Certifying the spin gap of a C₁₁H₁₁ radical with one hexagon in the Hubbard model

The molecule is C₁₁H₁₁, with the SMILES [CH2]C=Cc1ccc(C=C)cc1. Its 11 carbons, numbered in that order, have one π orbital each, and the 11 bonds are 1–2–…–9, 10–11, 4–11 and 7–10. The Hamiltonian is H = −t Σ hᵢⱼ + U Σ nᵢ↑nᵢ↓, where hᵢⱼ = Σσ (c†ᵢσ cⱼσ + h.c.) hops along a bond. Here t = 1 and U = 2, so energies are in units of t.

For 11 π electrons in this finite lattice model, E(S) is the lowest energy with total spin S. Which spin lies lowest, and by how much?

Bounds are rounded outwards (lower ones down, upper ones up). Gaps and percentages come from the rounded numbers.

The Hückel levels are ±2.222, ±1.732, ±1.240, ±1, ±0.726 and 0, so 11 free electrons leave an open shell, with one in the orbital at 0. That level is spanned by 2|1⟩ − 2|3⟩ + |5⟩ − |7⟩ + |9⟩ + |11⟩. Atoms 1, 3, 5, 7, 9 and 11 form one sublattice, against five in the other, so Lieb's theorem gives S = 1/2, but not the size of the gap. The table has the first four of the six possible spins.

S | multiplets | free electrons | E(S) ≤ (Lanczos vector)
1/2 | 104,544 | −13.84 | −9.294
3/2 | 81,675 | −12.39 | −8.274
5/2 | 24,200 | −10.39 | −6.919
7/2 | 2,904 | −7.91 | −5.277

The trial states suggest Δ = E(3/2) − E(1/2) ≈ 1.020, but a positive lower bound on Δ needs a lower bound on E(3/2) above −9.294. We minimize ⟨H⟩ over moments for which ⟨A†B⟩ is a positive semidefinite matrix, and verify the dual solution in interval arithmetic. The sector enters as ⟨A†Z⟩ = 0 for Z = Σnᵢ − 11 and the total Sᶻ − S and S⁺, which annihilate a multiplet's top state. Moments are averaged over particle–hole conjugation and the symmetry (5↔11, 6↔10). Rung 0 draws A and B from 1, cᵢσ, nᵢ, nᵢ↑nᵢ↓, cᵢ↑cᵢ↓ and the spins Sᵢ, and each later rung adds a family, all together with adjoints, spin-rotated images and i ↔ j.

rung | added | moments | seconds | E(1/2) ≥ | E(3/2) ≥ | Δ ≥ | Δ ≤
0 | – | 328 and 328 | 0.6 | −13.840 | −12.388 | −3.094 | 5.566
1 | nᵢ↓cᵢ↑ on the 11 atoms | 443 and 443 | 0.8 | −9.711 | −8.821 | 0.473 | 1.437
2 | Sᶻᵢcⱼ↑ + S⁻ᵢcⱼ↓ on the 11 bonds | 833 and 833 | 2.7 | −9.474 | −8.505 | 0.789 | 1.200
3 | Sᶻᵢcₖ↑ + S⁻ᵢcₖ↓ on the 13 pairs i, k two bonds apart | 1538 and 1538 | 11 | −9.411 | −8.471 | 0.823 | 1.137
4 | c†ᵢσ cⱼσ′ and cᵢσ cⱼσ′ on the 11 bonds | 2020 and 2020 | 22 | −9.406 | −8.461 | 0.833 | 1.132
5 | c†ⱼ↓cᵢ↑cᵢ↓ on the 11 bonds | 2792 and 2792 | 45 | −9.386 | −8.414 | 0.880 | 1.112
6 | nᵢcⱼ↑ on the 11 bonds | 3760 and 3760 | 96 | −9.356 | −8.385 | 0.909 | 1.082

Rung 1 is the first to prove Δ > 0, and the last bracket is 17% as wide as the expected gap. For the other spins, rung 1 without the condition on S⁺ gives E(S) ≥ −7.417 for all S ≥ 5/2. So the ground state is a doublet, and these bounds put every other spin at least 0.909 higher. The differences of each rung's two lower bounds, 0.890, 0.969, 0.940, 0.945, 0.972 and 0.971 from rung 1 on, are only estimates. At rung 4, a rotation-invariant mixture with only ⟨S²⟩ ≥ 15/4 has 974 moments and gives E(3/2) ≥ −9.419, a loss of 0.958. Keeping Sᶻ = 3/2 but dropping the condition on S⁺ gives −8.461, with no loss at these digits.

Some uncertified moments at rung 6, beside the symmetry-averaged trial states', are:

moment | S = 1/2, optimum | S = 1/2, trial | S = 3/2, optimum | S = 3/2, trial
⟨Sᶻ₁⟩ | 0.218 | 0.232 | 0.289 | 0.295
⟨Sᶻ₂⟩ | −0.056 | −0.067 | −0.016 | −0.031
⟨Sᶻ₃⟩ | 0.201 | 0.221 | 0.207 | 0.213
⟨Sᶻ₄⟩ | −0.028 | −0.036 | 0.074 | 0.082
⟨Sᶻ₅⟩ | 0.057 | 0.060 | 0.062 | 0.028
⟨Sᶻ₆⟩ | −0.018 | −0.026 | 0.109 | 0.103
⟨Sᶻ₇⟩ | 0.050 | 0.052 | 0.067 | 0.056
⟨Sᶻ₈⟩ | −0.017 | −0.020 | 0.174 | 0.209
⟨h₁₂⟩ | 1.394 | 1.404 | 1.199 | 1.214
⟨h₂₃⟩ | 1.133 | 1.133 | 1.235 | 1.264
⟨h₃₄⟩ | 0.962 | 0.938 | 0.827 | 0.773
⟨h₄₅⟩ | 1.077 | 1.091 | 1.046 | 1.067
⟨h₅₆⟩ | 1.322 | 1.329 | 1.239 | 1.313
⟨h₆₇⟩ | 1.119 | 1.133 | 0.914 | 0.896
⟨h₇₈⟩ | 0.813 | 0.787 | 1.151 | 1.205
⟨h₈₉⟩ | 1.615 | 1.642 | 0.739 | 0.580
electrons per orbital at −1.000 | 1.917 | 1.930 | 1.810 | 1.883
electrons per orbital at −0.726 | 1.869 | 1.890 | 1.188 | 1.102
electrons per orbital at 0.000 | 1.000 | 1.000 | 1.000 | 1.000
electrons per orbital at 0.726 | 0.131 | 0.110 | 0.812 | 0.898
electrons per orbital at 1.000 | 0.083 | 0.070 | 0.190 | 0.117

For other values of U the first rungs give these lower bounds on Δ.

U | E(1/2) ≤ | E(3/2) ≤ | difference | rung 1 | rung 2 | rung 3 | rung 4
1 | −11.358 | −10.131 | 1.227 | 0.997 | 1.128 | 1.142 | 1.147
4 | −6.351 | −5.679 | 0.672 | −0.237 | 0.281 | 0.377 | 0.385
8 | −3.598 | −3.256 | 0.342 | −0.508 | −0.031 | 0.122 | 0.125
16 | −1.870 | −1.698 | 0.172 | −0.351 | −0.062 | 0.063 | 0.064